Low levels of a Coulomb-plus-square-root potential for strangeonium, bounded by tangent power laws

In the continuum in three dimensions, H = −2∇² + V(r), in GeV and GeV⁻¹, for two quarks of mass 0.5, with V(r) = −0.2/r + 0.7√r. A level (n,ℓ) has n radial nodes and angular momentum ℓ. Bound (0,0), (0,1), (1,0), (0,2), (0,3), (1,2), (0,4), (1,3) and (3,0), with errors relative to each level's kinetic energy.

Bounds are rounded outwards (lower ones down, upper ones up). Errors and gaps come from the printed numbers.

Here V′ = 0.2/r² + 0.35/√r is positive, and V″ = −0.4/r³ − 0.175/r^(3/2). If V is a convex function of h(r), each tangent c + a h lies below V and bounds every level from below, by min–max. Concavity gives upper bounds. Any contact radius t is valid. The tables round the best t, and give the tangent's a and c, the level in the potential a h, and the bound that results. Errors are measured from the middle of the node count's intervals, in the last table.

For h = −1/r, rV″ + 2V′ = 0.525/√r is positive, so V is convex in h. Then a = 0.2 + 0.35t^(3/2) and c = 1.05√t. The Coulomb levels give E ≥ c − 0.125a²/N², with N = n + ℓ + 1. This is best where t³V′ = 0.2t + 0.35t^(5/2) equals 4N².
level | N | t | a | c | level of a h | lower | error
(0,0) | 1 | 2.5 | 1.5835 | 1.6602 | −0.3134 | 1.346 | 45%
(0,1) | 2 | 4.5 | 3.5411 | 2.2274 | −0.3919 | 1.835 | 26%
(1,0) | 2 | 4.5 | 3.5411 | 2.2274 | −0.3919 | 1.835 | 70%
(0,2) | 3 | 6.3 | 5.7345 | 2.6355 | −0.4567 | 2.178 | 18%
(0,3) | 4 | 8 | 8.120 | 2.9698 | −0.5151 | 2.454 | 14%
(1,2) | 4 | 8 | 8.120 | 2.9698 | −0.5151 | 2.454 | 39%
(0,4) | 5 | 9.5 | 10.448 | 3.2363 | −0.5458 | 2.690 | 11%
(1,3) | 5 | 9.5 | 10.448 | 3.2363 | −0.5458 | 2.690 | 32%
(3,0) | 4 | 8 | 8.120 | 2.9698 | −0.5151 | 2.454 | 82%

For h = r², rV″ − V′ = −0.6/r² − 0.525/√r is negative, so V is concave in h. Then a = 0.1/t³ + 0.175/t^(3/2) and c = 0.525√t − 0.3/t. The oscillator gives E ≤ c + M√(2a), with M = 4n + 2ℓ + 3. This is best where t³V′ = 0.2t + 0.35t^(5/2) equals M².
level | M | t | a | c | level of a h | upper | error
(0,0) | 3 | 3.5 | 0.02906 | 0.8965 | 0.7232 | 1.620 | 33%
(0,1) | 5 | 5.4 | 0.01458 | 1.1644 | 0.8538 | 2.019 | 18%
(1,0) | 7 | 7.1 | 0.009530 | 1.3567 | 0.9664 | 2.324 | 37%
(0,2) | 7 | 7.1 | 0.009530 | 1.3567 | 0.9664 | 2.324 | 13%
(0,3) | 9 | 8.7 | 0.0069715 | 1.5140 | 1.0627 | 2.577 | 9.8%
(1,2) | 11 | 10.3 | 0.0053855 | 1.6558 | 1.1416 | 2.798 | 23%
(0,4) | 11 | 10.3 | 0.0053855 | 1.6558 | 1.1416 | 2.798 | 8.0%
(1,3) | 13 | 11.8 | 0.0043782 | 1.7780 | 1.2165 | 2.995 | 20%
(3,0) | 15 | 13.2 | 0.0036925 | 1.8847 | 1.2890 | 3.174 | 37%

For h = √r, rV″ + V′/2 = −0.3/r² is negative, so V is concave in h. Then a = 0.4/t^(3/2) + 0.7 and c = −0.6/t. By scaling, E ≤ c + 2ε(0.5a)^(4/5), where ε is a node-count bound for −∇² + √r.
level | ε | t | a | c | level of a h | upper | error
(0,0) | 1.8334 | 3.1 | 0.77329 | −0.1935 | 1.7145 | 1.521 | 4.7%
(0,1) | 2.3005 | 5.1 | 0.734730 | −0.117647 | 2.065049 | 1.9475 | 1.2%
(1,0) | 2.5507 | 6.2 | 0.72591 | −0.0968 | 2.2676 | 2.171 | 3.4%
(0,2) | 2.6576 | 6.8 | 0.722558 | −0.08824 | 2.35393 | 2.2657 | 0.51%
(0,3) | 2.9545 | 8.4 | 0.716430 | −0.07143 | 2.59914 | 2.5278 | 0.30%
(1,2) | 3.1204 | 9.4 | 0.713879 | −0.06383 | 2.73726 | 2.6735 | 0.80%
(0,4) | 3.2124 | 10 | 0.712649 | −0.06000 | 2.81408 | 2.7541 | 0.19%
(1,3) | 3.3576 | 10.9 | 0.711115 | −0.05505 | 2.93621 | 2.8812 | 0.49%
(3,0) | 3.4522 | 11.5 | 0.71026 | −0.0522 | 3.0160 | 2.964 | 2.0%

A validated node count gives the true levels. They are shown with the gap between the best bounds above, the uncertified kinetic energy and mean radius, and the local power 1 + rV″/V′ there:
level | E between | envelope gap | ⟨T⟩ | ⟨r⟩ | power
(0,0) | 1.5046 and 1.5047 | 50% | 0.349 | 3.31 | 0.37
(0,1) | 1.94251 and 1.94252 | 27% | 0.415 | 5.22 | 0.43
(1,0) | 2.1552 and 2.1553 | 73% | 0.460 | 6.62 | 0.45
(0,2) | 2.26327 and 2.26328 | 19% | 0.472 | 6.95 | 0.45
(0,3) | 2.52622 and 2.52623 | 14% | 0.520 | 8.57 | 0.47
(1,2) | 2.66912 and 2.66913 | 40% | 0.549 | 9.82 | 0.47
(0,4) | 2.75305 and 2.75306 | 11% | 0.563 | 10.1 | 0.47
(1,3) | 2.87830 and 2.87831 | 33% | 0.588 | 11.3 | 0.48
(3,0) | 2.9519 and 2.9520 | 84% | 0.608 | 12.3 | 0.48

Of the eight steps between these levels in order of energy, the envelopes prove (0,0) < (0,1), (1,0) < (0,2), (0,2) < (0,3) and (1,2) < (0,4). Convexity in −1/r itself (Baumgartner–Grosse–Martin) puts (1,0) above (0,1), (1,2) above (0,3) and (1,3) above (0,4), in fact by 0.21, 0.14 and 0.13. Concavity in r² puts (1,0) below (0,2) and (1,2) below (0,4), in fact by 0.11 and 0.084.